Ground state of 6 logarithmic charges on the half-line x > −2 beside 2 fixed charges

6 classical unit charges move on the half-line x > −2, with the pair energy −ln|x − x′|. Each also has the energy U(x) = x − 5 ln|x + 2| − (3/2) ln|x|, from a uniform field, a charge 5 fixed at −2 and a charge 3/2 fixed at 0. Find the lowest energy E₀, and how many charges lie on each side of 0.

Bounds, including the cost of any other n, are rounded outwards (lower ones down, upper ones up). Gaps come from the printed bounds.

With the order fixed, and the number n of charges left of 0, every term is convex, so the energy lies above its tangent plane and a stationary point is that sector's minimum. Following Stieltjes, let y = Π(x − x_i). The force on x_i from the other mobile charges is y″/(2y′), and must equal U′ = 1 − 5/(x + 2) − (3/2)/x. So (x² + 2x)y″ + (−2x² + 9x + 6)y′ vanishes at all 6 zeros of y, and is a multiple of y. The leading power fixes the factor as −12x + λ, with λ still free.

Moving −12xy to the left leaves a tridiagonal eigenvalue problem for λ:
1 ↦ 12x
x ↦ 10x² + 9x + 6
x² ↦ 8x³ + 20x² + 16x
x³ ↦ 6x⁴ + 33x³ + 30x²
x⁴ ↦ 4x⁵ + 48x⁴ + 48x³
x⁵ ↦ 2x⁶ + 65x⁵ + 70x⁴
x⁶ ↦ 84x⁶ + 96x⁵
The leading minors of λ minus this matrix, by the three-term recursion, are
λ
λ² − 9λ − 72
λ³ − 29λ² − 52λ + 1440
λ⁴ − 62λ³ + 665λ² + 5316λ − 30240
λ⁵ − 110λ⁴ + 3353λ³ − 18252λ² − 270432λ + 1036800
λ⁶ − 175λ⁵ + 10223λ⁴ − 218837λ³ + 729748λ² + 17126400λ − 58924800
λ⁷ − 259λ⁶ + 24731λ⁵ − 1056449λ⁴ + 18468280λ³ − 40668048λ² − 1445619456λ + 4750617600

The last has 7 real roots. Each gives a y with a different n, as isolating its zeros in interval arithmetic shows, so every sector is covered. Σx and E use the unrounded zeros.
λ | Σx | zeros | n | E, at least
−7.82 | 45.91 | 1.773, 3.512, 5.591, 8.122, 11.3, 15.613 | 0 | −59.515663
3.368 | 40.316 | −0.706, 2.77, 4.945, 7.522, 10.727, 15.058 | 1 | −57.5649
16.728 | 33.636 | −0.973, −0.429, 4.005, 6.711, 9.977, 14.346 | 2 | −52.4553
32.452 | 25.774 | −1.156, −0.692, −0.289, 5.529, 8.965, 13.417 | 3 | −43.9171
50.469 | 16.765 | −1.292, −0.892, −0.518, −0.208, 7.499, 12.176 | 4 | −31.6298
70.704 | 6.648 | −1.397, −1.049, −0.709, −0.402, −0.158, 10.364 | 5 | −15.2465
93.099 | −4.549 | −1.481, −1.175, −0.869, −0.577, −0.322, −0.125 | 6 | 5.6528
Each sector attains its E, so −59.515663 ≤ E₀ ≤ −59.515662, with n = 0. Any other n costs at least 1.9 more. For n = 0, y ≈ x⁶ − 45.91x⁵ + 811.8x⁴ − 7017x³ + 30933x² − 65006x + 49875.

Cluster bounds, for comparison. Averaging over all subsets of m charges, E is 30/(m(m − 1)) times the mean energy of a subset in the weaker field tU, with t = (m − 1)/5. The same equation gives a subset's minimum. The last column is the gap per pair, relative to the unit coupling.
m | t | best positions | minimum | factor | lower bound | gap
2 | 1/5 | 2.92, 12.351 | −4.52253 | 15 | −67.838 | 55%
3 | 2/5 | 2.357, 6.779, 13.797 | −12.74432 | 5 | −63.722 | 28%
4 | 3/5 | 2.073, 4.97, 8.918, 14.632 | −24.67270 | 5/2 | −61.682 | 14%
5 | 4/5 | 1.895, 4.062, 6.789, 10.308, 15.197 | −40.27097 | 3/2 | −60.407 | 5.9%